Lower bounds from smaller clusters, for an exciton on a neutral donor with hole mass 1 and electron mass 3 in a plane

Four point charges move in a continuous plane, with H = Σ pᵢ²/2mᵢ + Σᵢ<ⱼ qᵢqⱼ/rᵢⱼ and ħ = 1. Particles 1 to 4 have charges +1, −1, −1, +1 and masses ∞, 3, 3, 1. E is the bottom of the spectrum, with identical particles symmetric in space. Labels such as 12 name groups of particles. Bound E by splitting H.

Bounds are rounded outwards (lower ones down, upper ones up). Gaps, and percentages of them, come from the printed numbers.

If H is split into pieces, E is at least the sum of their ground energies. An attraction −g/r with kinetic energy νk²/2, where the momentum k is conjugate to the separation, has the ground energy −2g²/ν. An isolated pair has ν = 1/mᵢ + 1/mⱼ:
attracting pairs | g | ν | energy alone
12, 13 | 1 | 1/3 | −6
24, 34 | 1 | 4/3 | −1.5

Drop the repulsions (14, 23) and divide each particle's kinetic energy equally among its attractions. Rounded down, the pairs get ν₁₂ = ν₁₃ = 1/6; ν₂₄ = ν₃₄ = 2/3, so E ≥ −2[2 × 1/(1/6) + 2 × 1/(2/3)] = −30.000. Better, particle 2 gives all to 12; 3 gives all to 13; 4 gives 0.5 to 24 and 0.5 to 34. Then ν₁₂ = ν₁₃ = 1/3; ν₂₄ = ν₃₄ = 0.5, and E ≥ −2[2 × 1/(1/3) + 2 × 1/0.5] = −20.000.

Any combination Σcₙpₙ with cⱼ − cᵢ = 1 (and c₁ = 0) is conjugate to the separation of i and j. A semidefinite program picks
k₁₂ = p₂ + 0.015p₃ + 0.218p₄, ν₁₂ = 0.313
k₁₃ = 0.015p₂ + p₃ + 0.218p₄, ν₁₃ = 0.313
k₂₄ = −0.162p₂ + 0.042p₃ + 0.838p₄, ν₂₄ = 0.69
k₃₄ = 0.042p₂ − 0.162p₃ + 0.838p₄, ν₃₄ = 0.69
To three decimals, Σνk² is 0.332p₂² + 0.332p₃² + 0.999p₄², and twice the kinetic energy is 0.333p₂² + 0.333p₃² + p₄². Unrounded, the latter minus the former is positive semidefinite. So E ≥ −2[2 × 1/0.313 + 2 × 1/0.69] ≥ −18.577.

A triple can also keep part of a repulsion. Each takes a positive part of the kinetic form, which fixes its three ν (rounded here, with their shares of the isolated values; the rest of each is spent in triples that lack that pair). Its energy is at least inf (hφ)/φ for its Hamiltonian h and any φ > 0 (Barta). Here log φ is a polynomial of 255 terms in compactified distances, and Bernstein expansions verify the infimum. With optimized shares:
123: potential −0.74/r₁₂ − 0.74/r₁₃ + 0.91/r₂₃, with ν₁₂ = 0.2275 (68%), ν₁₃ = 0.2275 (68%), ν₂₃ = 0.4073 (61%). Its pair 12 alone would have −4.814, and the triple is above −4.8879.
124 (and likewise 134): potential −0.26/r₁₂ − 0.72/r₂₄ + 0.5/r₁₄, with ν₁₂ = 0.1027 (31%), ν₂₄ = 0.5909 (44%), ν₁₄ = 0.2520 (25%). Its pair 24 alone would have −1.755, and the triple is above −1.7883.
234: potential −0.28/r₂₄ − 0.28/r₃₄ + 0.09/r₂₃, with ν₂₄ = 0.4253 (32%), ν₃₄ = 0.4253 (32%), ν₂₃ = 0.0050 (0.75%). Its pair 24 alone would have −0.3687, and the triple is above −0.8353.
So E ≥ −4.8879 − 2 × 1.7883 − 0.8353 ≥ −9.300.

From above, 200 correlated Gaussians give E ≤ −8.317, in ball arithmetic. Relative to that energy:
pieces | E ≥ | gap | seconds
pairs, equal shares | −30.000 | 261% | –
pairs, tuned shares | −20.000 | 140% | –
pairs, mixed momenta | −18.577 | 123% | 0.01
triples | −9.300 | 12% | 93
Thus −9.300 ≤ E ≤ −8.317, from the row for triples. Triples close 90% of the gap that pairs leave.

The rest is uncertified. The triples' own trial energies add up to −9.143, so up to about 16% of their gap comes from bounding them, and the rest from the splitting. With the repulsions dropped, the best triples would give about −18.0. In the Gaussian state the repulsion is 2.41 (14) and 3.73 (23), or 60% of the pairs' gap of 10.260. Each triple's mean in that state exceeds its bound. The last column is the loss, relative to |E|, of the best splitting without that triple and its copies.
triple | mean | excess, over all copies | loss without it
123 | −4.6467 | 0.2412 | 41%
124 (×2) | −1.5098 | 0.5570 | 35%
234 | −0.6512 | 0.1841 | 3.7%

The relaxations' optimal ⟨1/r⟩, beside the Gaussian state's:
pairs | coupling | pairs' optimum | triples' optimum | Gaussians
12, 13 | −1 | 12.8 | 8.0 | 8.64
14 | +1 | dropped | 1.9 | 2.41
23 | +1 | dropped | 2.4 | 3.73
24, 34 | −1 | 5.80 | 3.3 | 2.74